Cutting a C₁₂H₁₂ hydrocarbon with one hexagon into fragments: lower bounds in the extended Hubbard model

The molecule is C₁₂H₁₂, with the SMILES C=CC=C1C=CC(C=C)=CC1=C. Its 12 carbons, numbered in that order, have one π orbital each, and the 12 bonds are 1–2–…–9, 10–11–12, 4–11 and 7–10. The Hamiltonian is H = −t Σ hᵢⱼ + U Σ nᵢ↑nᵢ↓ + V Σ (nᵢ − 1)(nⱼ − 1), where hᵢⱼ = Σσ (c†ᵢσ cⱼσ + h.c.) hops along a bond. Here t = 1, U = 12 and V = 1 on the bonds, so energies are in units of t.

We bound E₀, the lowest energy of this finite lattice model with 12 π electrons, using interacting pieces of at most six atoms.

Bounds are rounded outwards (lower ones down, upper ones up, after a tiny safety margin that can shift even round values). Gaps and percentages come from the printed numbers.

From above, the best determinant found, which breaks spin symmetry with |n↑ − n↓| up to 0.98, gives −2.157 and a Lanczos vector of spin 0 over 853,776 determinants gives E₀ ≤ −2.911, with a hopping energy of −5.64. For a lower bound, put xᵢ = nᵢ − 1 and qᵢ = xᵢ²/2. Since Σxᵢ = 0, the on-site terms equal 12Σqᵢ. If H is cut into pieces, E₀ is at least the sum of their lowest eigenvalues, each taken over all electron numbers N and spins S (Anderson's bound).

Start with the bonds. Each term is shared equally among those of the 12 pieces that contain it. Like pieces share a row.

piece | how many | N, S | energy ≥
−h₁₂ + 12q₁ + 6q₂ + x₁x₂ | 2 | 2, 0 | −0.4722
−h₂₃ + 6(q₂ + q₃) + x₂x₃ | 2 | 2, 0 | −0.7016
−h₃₄ + 6q₃ + 4q₄ + x₃x₄ | 6 | 2, 0 | −0.8285
−h₄,₁₁ + 4(q₄ + q₁₁) + x₄x₁₁ | 1 | 2, 0 | −1.0001
−h₁₁,₁₂ + 4q₁₁ + 12q₁₂ + x₁₁x₁₂ | 1 | 2, 0 | −0.5312

So E₀ ≥ −2×0.4722 − 2×0.7016 − 6×0.8285 − 1.0001 − 0.5312 = −8.8499. The pieces' ground states disagree: ⟨q₁₁⟩ is 0.033 in {11, 12} but 0.100 in {4, 11} (the trial state has 0.028). Moving a little of a term to the piece where it contributes the higher energy raises the sum.

The next table tunes the shares, then adds a free-electron piece that spans the whole graph (its minimum is −Σ|one-electron levels|), and then lets overlapping pieces trade terms Sᵢ·Sⱼ, xᵢxⱼ and longer hops that cancel in the sum. A piece that lies inside a larger one is dropped. A linking piece is a bond that those rings miss, with its neighbours if that makes at most six.

pieces | how many | atoms in each | equal | tuned | free piece | trades | gap/hopping energy | seconds
bonds | 12 | 2 | −8.850 | −8.419 | −8.318 | −8.318 | 96% | 0.8
stars (an atom and its neighbours) | 9 | 3–4 | −4.655 | −3.362 | −3.362 | −3.334 | 7.5% | 2.0
connected triples | 15 | 3 | −5.213 | −3.992 | −3.992 | −3.958 | 19% | 3.3
hexagons with linking pieces | 5 | 4–6 | −4.137 | −3.156 | −3.156 | −3.087 | 3.1% | 8.4
connected sets of four | 21 | 4 | −4.981 | −3.282 | −3.282 | −3.177 | 4.7% | 15
bonds with all their neighbours | 9 | 4–6 | −4.436 | −3.138 | −3.138 | −3.076 | 2.9% | 14

For the bonds with all their neighbours, the three steps remove 85%, 0% and 4% of the equal shares' gap.

Here is a whole certificate on the bonds with all their neighbours, with the shares from the column “tuned” rounded. A piece's slack is its mean in the trial state less its bound.

piece | copies | N, S | energy ≥ | slack
−h₁₂ − 0.94h₂₃ − 0.23h₃₄ + 12q₁ + 11.83q₂ + 6.44q₃ − 0.09q₄ + x₁x₂ − 0.67x₂x₃ + 0.6x₃x₄ | 1 | 4, 0 | −0.593 | 0.020
−0.06h₂₃ − 0.39h₃₄ − 0.21h₄₅ − 0.14h₄,₁₁ + 0.17q₂ + 4.78q₃ + 3.51q₄ + 0.31q₅ − 0.01q₁₁ + 1.67x₂x₃ − 0.17x₃x₄ − 0.35x₄x₅ + 0.14x₄x₁₁ | 1 | 5, 1/2 | −0.202 | 0.027
−0.27h₃₄ − 0.49h₄₅ − 0.16h₄,₁₁ − 0.26h₅₆ + 0.62q₃ + 4.92q₄ + 6.08q₅ + 0.22q₆ − 0.01q₁₁ − 0.16x₃x₄ + 0.25x₄x₅ + 0.6x₄x₁₁ + 0.38x₅x₆ | 1 | 5, 1/2 | −0.308 | 0.036
−0.11h₃₄ − 0.08h₄₅ − 0.35h₄,₁₁ − 0.31h₁₀,₁₁ − 0.42h₁₁,₁₂ + 0.16q₃ + 3.73q₄ + 0.12q₅ + 0.02q₁₀ + 5.27q₁₁ + 5.62q₁₂ + 0.73x₃x₄ + 0.96x₄x₅ + 0.7x₄x₁₁ − 0.63x₁₀x₁₁ + 0.83x₁₁x₁₂ | 1 | 6, 0 | −0.311 | 0.020
−0.22h₄₅ − 0.48h₅₆ − 0.2h₆₇ − 0.04q₄ + 5.34q₅ + 5.7q₆ + 0.21q₇ + 0.14x₄x₅ + 0.42x₅x₆ + 0.63x₆x₇ | 1 | 4, 0 | −0.245 | 0.026
−0.35h₄,₁₁ − 0.2h₇,₁₀ − 0.6h₁₀,₁₁ − 0.58h₁₁,₁₂ − 0.03q₄ + 0.13q₇ + 6.52q₁₀ + 6.76q₁₁ + 6.38q₁₂ − 0.44x₄x₁₁ + 1.01x₇x₁₀ + 0.45x₁₀x₁₁ + 0.17x₁₁x₁₂ | 1 | 5, 1/2 | −0.432 | 0.025
−0.26h₅₆ − 0.44h₆₇ − 0.11h₇₈ − 0.21h₇,₁₀ + 0.15q₅ + 5.84q₆ + 4.3q₇ + 0.07q₈ + 0.4q₁₀ + 0.2x₅x₆ + 0.45x₆x₇ + 0.85x₇x₈ + 0.11x₇x₁₀ | 1 | 5, 1/2 | −0.271 | 0.031
−0.16h₆₇ − 0.76h₇₈ − 0.2h₇,₁₀ − h₈₉ − 0.02q₆ + 3.68q₇ + 11.74q₈ + 12q₉ + 0.5q₁₀ + 0.08x₆x₇ − 0.32x₇x₈ − 0.02x₇x₁₀ + x₈x₉ | 1 | 5, 1/2 | −0.573 | 0.019
−0.2h₆₇ − 0.13h₇₈ − 0.39h₇,₁₀ − 0.09h₁₀,₁₁ + 0.26q₆ + 3.68q₇ + 0.19q₈ + 4.56q₁₀ − 0.01q₁₁ − 0.16x₆x₇ + 0.47x₇x₈ − 0.1x₇x₁₀ + 1.18x₁₀x₁₁ | 1 | 4, 1 or 6, 1 | −0.208 | 0.027

So E₀ ≥ −0.593 − 0.202 − 0.308 − 0.311 − 0.245 − 0.432 − 0.271 − 0.573 − 0.208 = −3.143. The slacks add up to 0.231, which is this certificate's gap up to rounding, and 16% of that lies in the piece on {3, 4, 5, 6, 11}. The best entry in the table of all the cuts gives −3.076 ≤ E₀ ≤ −2.911.